Lattice gas on the hcp lattice, with a hard core, V₃ and V₄

The infinite hcp lattice consists of the integer points (x, y, z) with x − y ≡ 0 mod 3 for even z and x − y ≡ 1 mod 3 for odd z, with metric R² = x² + xy + y² + 2z². Each site has an occupation n = 0 or 1, and H = Σ V nᵢnⱼ, counting each pair once, with couplings labelled by symmetry class. No two particles may form a pair of class 1 or 1′.

class | R² | example | pairs per site
1 | 3 | (0,0,0) to (1,1,0), Δz = 0 | 3
1′ | 3 | (0,0,0) to (1,0,1), Δz = ±1 | 3
3 | 8 | (0,0,0) to (0,0,2) | 1
4 | 9 | (0,0,0) to (2,1,1), Δz = ±1 | 6

Bound the least energy per site E₀ at each density θ from 0 to close packing, for (V₃, V₄) = (−20, −11), (6, 1) and (4, −3).

With spatial averages θ = ⟨n⟩ and P = ⟨nᵢnⱼ⟩, the energy per site is E = V₃P₃ + 6V₄P₄. An inequality that holds in every state of a small cluster can be averaged over all the cluster's symmetry images. That makes it a linear constraint on these moments in any configuration, periodic or not. Below, a, b, c, … are the values on a cluster's sites, in order, and brackets give the classes of their pairs. Coexisting domains of two structures attain the chord between their points (θ, E). Kanamori's method proves a chord to be E₀ by writing E minus the chord as a sum of nonnegative terms.

For (−20, −11), E = −20P₃ − 66P₄. A search of periodic cells suggests these structures, with moments (θ, P₃, P₄):
I: the empty lattice; (0, 0, 0); E = 0
II: particles only where 4x − y ≡ 0, 7 mod 18 (12-site cell, space group P2₁/m); (1/6, 1/6, 1/12); E = −53/6
III: particles only where y + 2z ≡ 0 mod 4 (8-site cell, space group Pmmn); (1/4, 1/4, 1/12); E = −21/2

On the pair a (0,0,0), b (0,0,2) [in class 3], L₁ = ⟨b(1−a)⟩ = θ − P₃ ≥ 0.
On the triangle a (0,0,0), b (−1,2,0), c (2,1,1) [ab excluded; ac, bc in class 4], the integer N = a+b−c has ⟨N⟩ = θ and ⟨N²⟩ = 3θ − 4P₄, so N(N−1) ≥ 0 gives L₂ = θ − 2P₄ ≥ 0.
Chord I–II is exact, as E + 53θ = 20L₁ + 33L₂ ≥ 0.
On a (0,0,0), b (1,1,0), c (−1,2,0), d (0,3,0), e (1,0,1), f (−1,1,1), g (2,1,1), k (0,2,1), add these lines, whose means follow the arrows:
  3(d + g) − (a + b + c + e + f + k) → 0
  −3(ag + cg + de + df) → −12P₄
  ak + bf + ce − 3dg → 0, in a further class 2, with R² = 6
Over 21 allowed states the least sum is −1, so L₃ = 1 − 12P₄ ≥ 0.
Chord II–III is exact, as E − (−20θ − 11/2) = 20L₁ + (11/2)L₃ ≥ 0.
On the regular tetrahedron a (2,−1,0), b (0,0,0), c (1,1,0), d (1,0,1) [all pairs excluded], only one particle fits, so L₄ = 1 − 4θ ≥ 0.
Also 1/4 − θ = (1/4)L₄, so III is close-packed.

So at chemical potential μ the ground state has θ = 1/6 for −53 < μ < −20. A linear program at fixed θ also bounds E₀, starting from the range that the one-site moment leaves each term alone (Fréchet's inequalities). The table gives its bound at the θ of II and III as larger clusters are admitted, and the worst gap there, relative to |E| = 21/2 of III.

θ | 1/6 | 1/4 | gap
each term alone (Fréchet) | −43/3 | −43/2 | 105%
plus L on ≤ 3 sites | −53/6 | −53/4 | 26%
plus L on ≤ 4 sites | −53/6 | −53/4 | 26%
plus L on ≤ 8 sites | −53/6 | −21/2 | 0

For (6, 1), E = 6P₃ + 6P₄. The candidates are:
I: θ = 0, E = 0
IV: particles only where 2x − z ≡ 1 mod 6 (6-site cell, space group R32); (1/6, 0, 0); E = 0
V: particles only where 2x − z ≡ 0 mod 5 (10-site cell, space group C2/c); (1/5, 0, 1/15); E = 2/5
VI: particles only at (0,0,0), (0,2,1), with periods (0,0,2), (2,2,0), (−2,4,0) (8-site cell, D0₁₉ order); (1/4, 1/4, 0); E = 3/2

Chord I–IV is exact, as E = 6P₃ + 6P₄ ≥ 0.
On a (0,−1,−1), b (1,0,−1), c (−1,1,−1), d (2,1,−1), e (0,2,−1), f (−2,3,−1), g (2,−1,0), k (0,0,0), l (−2,1,0), m (1,1,0), o (−1,2,0), p (0,3,0), r (0,−1,1), s (1,0,1), t (−1,1,1), u (2,1,1), v (0,2,1), w (−2,3,1), β (2,−1,2), γ (0,0,2), ζ (−2,1,2), η (1,1,2), κ (−1,2,2), ξ (0,3,2), add:
  −(a + d + f + β + ζ + ξ) − 2(b + c + e + γ + η + κ) − 3(g + l + p + r + u + w) − 6(k + m + o + s + t + v) → −72θ
  3(bs + ct + ev + kγ + mη + oκ) + ar + du + fw + gβ + lζ + pξ → 24P₃
  2(gt + gv + ku + kw + ls + lv + mr + mw + or + ou + ps + pt) + am + ao + dk + do + fk + fm + sζ + sξ + tβ + tξ + vβ + vζ → 36P₄
  gr + gu + lr + lw + pu + pw − (bo + cm + ek + sκ + tη + vγ) → 0, in class 2
  ae + bf + cd + βκ + γξ + ζη − (go + kp + lm + rv + sw + tu) → 0, in a further class 4′, with R² = 9
  br + bu + cr + cw + eu + ew + gγ + gη + lγ + lκ + pη + pκ − (bt + bv + cs + cv + es + et + kη + kκ + mγ + mκ + oγ + oη) → 0, in a further class 5, with R² = 11
Over 10,411 allowed states the least sum is −12, so L₅ = 1 − 6θ + 2P₃ + 3P₄ ≥ 0.
Chord IV–V is exact, as E − (12θ − 2) = 2L₅ + 2P₃ ≥ 0.
On the triangular bipyramid a (1,0,−1), b (2,−1,0), c (0,0,0), d (1,1,0), e (1,0,1) [ab, ac, ad, bc, bd, be, cd, ce, de excluded; ae in 3], N = a+b+c+d+e has ⟨N⟩ = 5θ and ⟨N²⟩ = 5θ + 2P₃, so (N−1)(N−2) ≥ 0 gives L₆ = 1 − 5θ + P₃ ≥ 0.
Chord V–VI is exact, as E − (22θ − 4) = 2L₅ + 2L₆ ≥ 0.
So θ = 1/6 for 0 < μ < 12 and θ = 1/5 for 12 < μ < 22. At θ = 1/4 the linear program's bound, with Fréchet's inequalities always kept, drops from 3/2 to 5/4 without L₆. No other single L matters there.

For (4, −3), E = 4P₃ − 18P₄. The candidates are:
I: θ = 0, E = 0
V: θ = 1/5, E = −6/5
III: θ = 1/4, E = −1/2

On a (1,0,−1), b (−1,1,−1), c (2,1,−1), d (0,2,−1), e (2,−1,0), f (0,0,0), g (3,0,0), k (−2,1,0), l (1,1,0), m (−1,2,0), o (2,2,0), p (0,3,0), r (1,0,1), s (−1,1,1), t (2,1,1), u (0,2,1), add:
  4(a + d + k + r + u) + 3(c + t) + e + p − 2(b + f + l + m + s) → 18θ
  7(ar + du) + 4bs → 18P₃
  −(be + bp + es + ps) − 3(cf + cm + ft + mt) − 4(ak + dk + kr + ku) − 6(ao + dg + gu + or) − 7(ap + de + eu + pr) → −84P₄
  2(bl + ls) − (am + df + fu + mr) → 0, in class 2
  3(fg + mo) − (em + fp) − 4kl → 0, in class 4′
  3(as + br + bu + ds) − 3(at + cr + cu + dt) → 0, in class 5
Over 265 allowed states the least sum is −2, so L₇ = 1 + 9θ + 9P₃ − 42P₄ ≥ 0.
On a cluster of 24 sites, optimized weights (not listed), checked on all 2,899 allowed states, give L₈ = 57θ + 35P₃ − 160P₄ ≥ 0.
Chord I–V is not proved: E − (−6θ − 11/159) = (11/159)L₇ + (5/53)L₈ + (4/53)P₃ ≥ 0 falls 11/159 short, at moments (80/477, 0, 19/318) for which no structure was found.
On a (2,−1,0), b (0,0,0), c (3,0,0), d (1,1,0), e (−1,2,0), f (2,2,0), g (0,3,0), k (2,−2,1), l (0,−1,1), m (1,0,1), o (4,0,1), p (2,1,1), r (0,2,1), s (3,2,1), t (−2,3,1), u (−1,4,1), v (2,−1,2), w (0,0,2), β (3,0,2), γ (1,1,2), ζ (−1,2,2), η (2,2,2), κ (0,3,2), add:
  2(k + l + o + s + t + u) − (a + b + c + d + e + f + g + v + w + β + γ + ζ + η + κ) → −2θ
  2dγ → 2P₃
  −(ao + bt + ck + dk + dl + do + ds + dt + du + el + fu + gs + kβ + kγ + lγ + lζ + ov + oγ + sγ + sκ + tw + tγ + uγ + uη) → −24P₄
  ae + af + bc + bg + cg + ef + vζ + vη + wβ + wκ + βκ + ζη − 2(kp + lr + mo + mt + pu + rs) → 0, in class 4′
  ag + bf + ce + vκ + wη + βζ − 2(ko + lt + su) → 0, in a further class 6, with R² = 12
Over 3,991 allowed states the least sum is −2, so L₉ = 1 − θ + P₃ − 12P₄ ≥ 0.
Chord V–III is exact, as E − (14θ − 4) = (5/2)L₆ + (3/2)L₉ ≥ 0.

The searches whose results were kept took 1 s, with candidate clusters and inequalities already listed.